The dipole moment μ_z of quartet TiH from energy bounds alone

TiH has a bond of 1.75 Å, with z pointing from Ti to H. Ĥ is the Coulomb Hamiltonian of 5 electrons (18 more are frozen) in 7 orbitals: 6σ² 7σ¹ 3π² of Hartree–Fock (ROHF) in def2-TZVP, and the 3 virtual combinations closest to the MINAO space. Its rounded integrals define a finite-basis problem, not the continuum one. Energies are in mEh, with totals counted from E(ROHF) = −848.934 Eh. The spin-averaged Fock levels are 6σ −363 (74% on H), 7σ −86 (89% on Ti), 3π −61 (100% on Ti), 1δ 182 (100% on Ti) and 8σ 281 (89% on Ti). Percentages are uncertified weights of orbitals on atoms and, below, of vectors in excitations i → a of the ROHF determinant (only the largest are listed).

ψ is the lowest of 60 ⁴A₂ states (in C₂v), and A is the dipole moment μ_z, Σqz over all charges q, about the centre of nuclear charge (in D). Operators are projected on these states. Enclose ⟨A⟩ in ψ from the concavity of the lowest energy of Ĥ + λA, using a sharp floor under the second level and these trial states, found anew at each λ in fixed orbitals: Ritz vectors in the Hartree–Fock determinant's Krylov spaces. Bounds are rounded outwards. Widths are taken from the printed bounds; other table entries, intermediate steps and diagnostics use unrounded values.

As exceptions, the worked example's bounds on ⟨A⟩, its δ, each λ* and ratios quoted in the text come from the printed numbers. The Ritz bound U is rounded up, and Temple's L down.

Shell by shell, ROHF gives 6.635 (frozen electrons) − 2×6.862 (6σ) + 3.575 (7σ) + 2×0.573 (3π) ≈ −2.37. A's spectrum lies between A₋ = −7.4 and A₊ = 16.9. With ψ as a trial state, the lowest ⁴A₂ level of Ĥ + λ(A + 2.4) obeys E₀(λ) ≤ E₀(0) + λ(⟨A⟩ + 2.4). So ⟨A⟩ is enclosed by a Ritz bound U ≥ E₀(0) and Temple's L = E − σ²/(β − E) ≤ E₀(±λ), where E and σ are a trial state's mean energy and spread. β is the second level (at λ = 0, 67% 3π² → 1δ²) rounded down, and is proved by an untimed Cholesky factorization after lifting the lowest state. λ is in mEh per D.

Krylov 6 (6 functions) has U = −16.15. At λ = 2, L = −16.194 − 8.2323²/(29 + 16.194) ≈ −17.70, so ⟨A⟩ ≥ −2.4 + (−17.70 + 16.15)/2 ≈ −3.2. At λ = −5, L = −17.375 − 11.098²/(28 + 17.375) ≈ −20.09, so ⟨A⟩ ≤ −2.4 + (−16.15 + 20.09)/5 ≈ −1.6.
λ | E | σ | β | L | ⟨A⟩
−20 | −55.53 | 15.4 | −8 | −60.56 | ≤ −0.1
−10 | −21.57 | 14.7 | 24 | −26.33 | ≤ −1.3
−5 | −17.37 | 11.1 | 28 | −20.09 | ≤ −1.6
−2 | −16.40 | 7.98 | 29 | −17.81 | ≤ −1.5
−1 | −16.24 | 7.38 | 29 | −17.45 | ≤ −1.1
0 | −16.16 | 7.18 | 29 | −17.30 | –
0.5 | −16.14 | 7.26 | 29 | −17.31 | ≥ −4.8
1 | −16.14 | 7.47 | 29 | −17.38 | ≥ −3.7
2 | −16.19 | 8.23 | 29 | −17.70 | ≥ −3.2
5 | −16.74 | 12.6 | 28 | −20.31 | ≥ −3.3
10 | −18.93 | 22.6 | 24 | −30.83 | ≥ −3.9

Summed over excited states, the uncertified curvature −E₀″(0) is χ = 2×0.730²/145 (85% 7σ 3π² → 1δ² 8σ) + 2×1.18²/203 (80% 6σ → 7σ) + 2×1.83²/284 (73% 6σ 3π² → 1δ² 8σ) + 2×2.66²/348 (47% 6σ → 8σ) + … ≈ 0.0934. If the uncertainty δ = U − L(0) = 1.15 and χ stayed constant, ±λ would give a width of 2δ/λ + χλ, which is least, 0.93, at λ* = √(2.30/0.0934) ≈ 5.0. At the two best λ, though, E − L is 1.5 and 2.7. Of the actual 1.6, rounding aside, about 73% comes from the errors of L, 22% from curvature and the rest from the error of U. Upper bounds E cannot replace L: doing so at λ = ±0.05 would claim [−2.35259, −2.34910], and miss the true −2.35329.

For each trial space, trying round λ in a range set by λ*, the excitation gap and A's spread, and with the width in units of 0.0158, the distance from ROHF's −2.3691 to the uncertified true −2.3533:
trial | dimension | ms each | δ | λ* | best λ tried | lower | upper | width
ROHF | 1 | <0.1 | 75 | 40 | ±10 | A₋ | 12 | 1200
Krylov 2 | 2 | 0.1 | 25 | 23 | ±10 | −7 | 6 | 820
Krylov 4 | 4 | 0.2 | 28 | 24 | ±10 | A₋ | 0.9 | 530
Krylov 6 | 6 | 0.3 | 1.1 | 5.0 | 2, −5 | −3.2 | −1.6 | 100
Krylov 8 | 8 | 0.3 | 0.098 | 1.4 | ±1 | −2.52 | −2.20 | 20
Krylov 12 | 12 | 0.5 | 0.00079 | 0.13 | ±0.1 | −2.367 | −2.340 | 1.7

From Krylov 6 to Krylov 12, δ shrinks 1400-fold and the width 59-fold. The ROHF value, −2.3691, is first excluded by Krylov 12, and that proves that correlation in this space raises ⟨A⟩ by 0.002 to 0.030 D. ⟨A⟩ is negative, as Krylov 6 is the first to prove, so that the H end is the negative one. Of the uncertified shift, 0.0158, changes of occupation (chiefly 6σ −0.008, 7σ −0.002, 3π −0.611, 1δ +0.611 and 8σ +0.010) supply −0.0743. The other 0.0901 is off-diagonal, A_pq times the density matrix, with its largest terms from 6σ–8σ (2×2.01×0.0485 ≈ 0.19), 7σ–8σ (2×0.926×(−0.0373) ≈ −0.069) and 6σ–7σ (2×1.84×(−0.00963) ≈ −0.035).

Varying Ti–H, with new orbitals but λ kept near its best value above, Krylov 12 gives:
Ti–H | ROHF value | β − U | δ | λ | lower | upper
1.50 Å | −1.872 | 45 | 9.1×10⁻⁵ | ±0.05 | −1.8194 | −1.8112
1.75 Å | −2.369 | 45 | 0.00079 | ±0.1 | −2.367 | −2.340
1.90 Å | −2.751 | 46 | 0.0013 | ±0.2 | −2.758 | −2.724
2.10 Å | −3.354 | 39 | 0.0018 | ±0.2 | −3.360 | −3.318

So ⟨A⟩ falls at each step from 1.50 Å to 2.10 Å.